Driven two-photon Jaynes–Cummings model: sixth level of a sector

A doublet (σz = ±1, σ₊ = σ₋† = |↑⟩⟨↓|) couples to an untruncated oscillator a. In units of a's quantum,
H = a†a + 2.5σz + 0.6(a²σ₊ + a†²σ₋) + 0.5(σ₊ + σ₋).
Enclose the sixth-lowest eigenvalue E among the states that H connects to |0,↓⟩ (no quanta).

Bounds are rounded outwards (lower ones down, upper ones up). Gaps come from the printed numbers.

a²σ₊ annihilates |0,↓⟩, and σ₊ and a†²σ₋ alternately generate |0,↓⟩, |0,↑⟩, |2,↓⟩, |2,↑⟩, |4,↓⟩, …. In this chain d(n) = ⟨n|H|n⟩ and β(n) = ⟨n−1|H|n⟩², counting sites from 0.
|2j,↓⟩: d(2j) = 2j − 2.5, β(2j) = 0.36(2j)(2j−1).
|2j,↑⟩: d(2j+1) = 2j + 2.5, β(2j+1) = 0.25.
Thus d = −2.5, 2.5, −0.5, 4.5, 1.5, 6.5, 3.5, 8.5, … and β = 0, 0.25, 0.72, 0.25, 4.32, 0.25, 10.8, 0.25, ….

For any weight q > 0, a link can lower the energy by at most qψ(n)² + (β/q)ψ(n−1)², by a completed square. So H ≥ diag R, with R(n) = d(n) − q(n) − β(n+1)/q(n+1) and q(0) = 0. For the tail, q(2j) = 0.5(2j) and q(2j+1) = 0.5 give
R(2j) = 2j − 2.5 − 0.5(2j) − 0.5 = j − 3,
R(2j+1) = 2j + 2.5 − 0.5 − 0.72(2j+1) = 0.56j + 1.28.
Beyond site 10, R(n) ≥ R(12) = 3 ≥ x = 2.764, so there the pivots of H − x, eliminated inwards by p(n) = d(n) − x − β(n+1)/p(n+1), are at least q(n). From q(11) = 0.5, rounding down:
p(10): 4.736 − 0.25/0.5 → 4.236
p(9): 7.736 − 32.4/4.236 → 0.087
p(8): 2.736 − 0.25/0.087 → −0.138
p(7): 5.736 + 20.16/0.138 → 151.822
p(6): 0.736 − 0.25/151.822 → 0.734
p(5): 3.736 − 10.8/0.734 → −10.978
p(4): −1.264 + 0.25/10.978 → −1.242
p(3): 1.736 + 4.32/1.242 → 5.214
p(2): −3.264 − 0.25/5.214 → −3.312
p(1): −0.264 + 0.72/3.312 → −0.047
p(0): −5.264 + 0.25/0.047 → 0.055
With five negative pivots, Sylvester's law of inertia allows at most five levels below x, so E ≥ 2.764.

Cutting the chain after site 10 can only raise each level (Ritz). At x = 2.766, rounding up:
p(10): 4.734 → 4.734
p(9): 7.734 − 32.4/4.734 → 0.89
p(8): 2.734 − 0.25/0.89 → 2.454
p(7): 5.734 − 20.16/2.454 → −2.481
p(6): 0.734 + 0.25/2.481 → 0.835
p(5): 3.734 − 10.8/0.835 → −9.2
p(4): −1.266 + 0.25/9.2 → −1.238
p(3): 1.734 + 4.32/1.238 → 5.224
p(2): −3.266 − 0.25/5.224 → −3.313
p(1): −0.266 + 0.72/3.313 → −0.048
p(0): −5.266 + 0.25/0.048 → −0.057
Six are negative, so E < 2.766.

Likewise, with more digits and enough sites to converge, for levels 1 to 7:
level | uncoupled | lower | upper
1 | −2.5 | −2.5533 | −2.5532
2 | −0.5 | −0.7846 | −0.7845
3 | 1.5 | 0.3985 | 0.3986
4 | 2.5 | 1.3644 | 1.3645
5 | 3.5 | 2.2502 | 2.2503
6 | 4.5 | 2.7648 | 2.7649
7 | 5.5 | 3.1015 | 3.1016
Levels 6 and 7 stay at least 0.336 apart.

Levels 5 to 7 have the mean spacing D ≈ 0.426. Each row is a separate certificate, whose pivots keep more digits than the worked ones.
last site kept | lower (pivots) | upper (chain cut there) | gap/D | time
5 | 0.00 (tail) | 6.59 | 15 | 2 ms
6 | 1.00 (tail) | 5.59 | 11 | 3 ms
8 | 2.00 (tail) | 2.77 | 1.8 | 3 ms
9 | 2.00 (tail) | 2.77 | 1.8 | 4 ms
11 | 2.76483135 | 2.76483200 | 1.5e-6 | 4 ms
13 | 2.764831611 | 2.764831632 | 4.9e-8 | 4 ms
(tail): set by the least R further out.

The uncertified eigenvector's largest weights are 92.8% on |0,↑⟩ and 6.1% on |2,↓⟩, with ⟨a†a⟩ ≈ 0.130 and ⟨σz⟩ ≈ 0.858.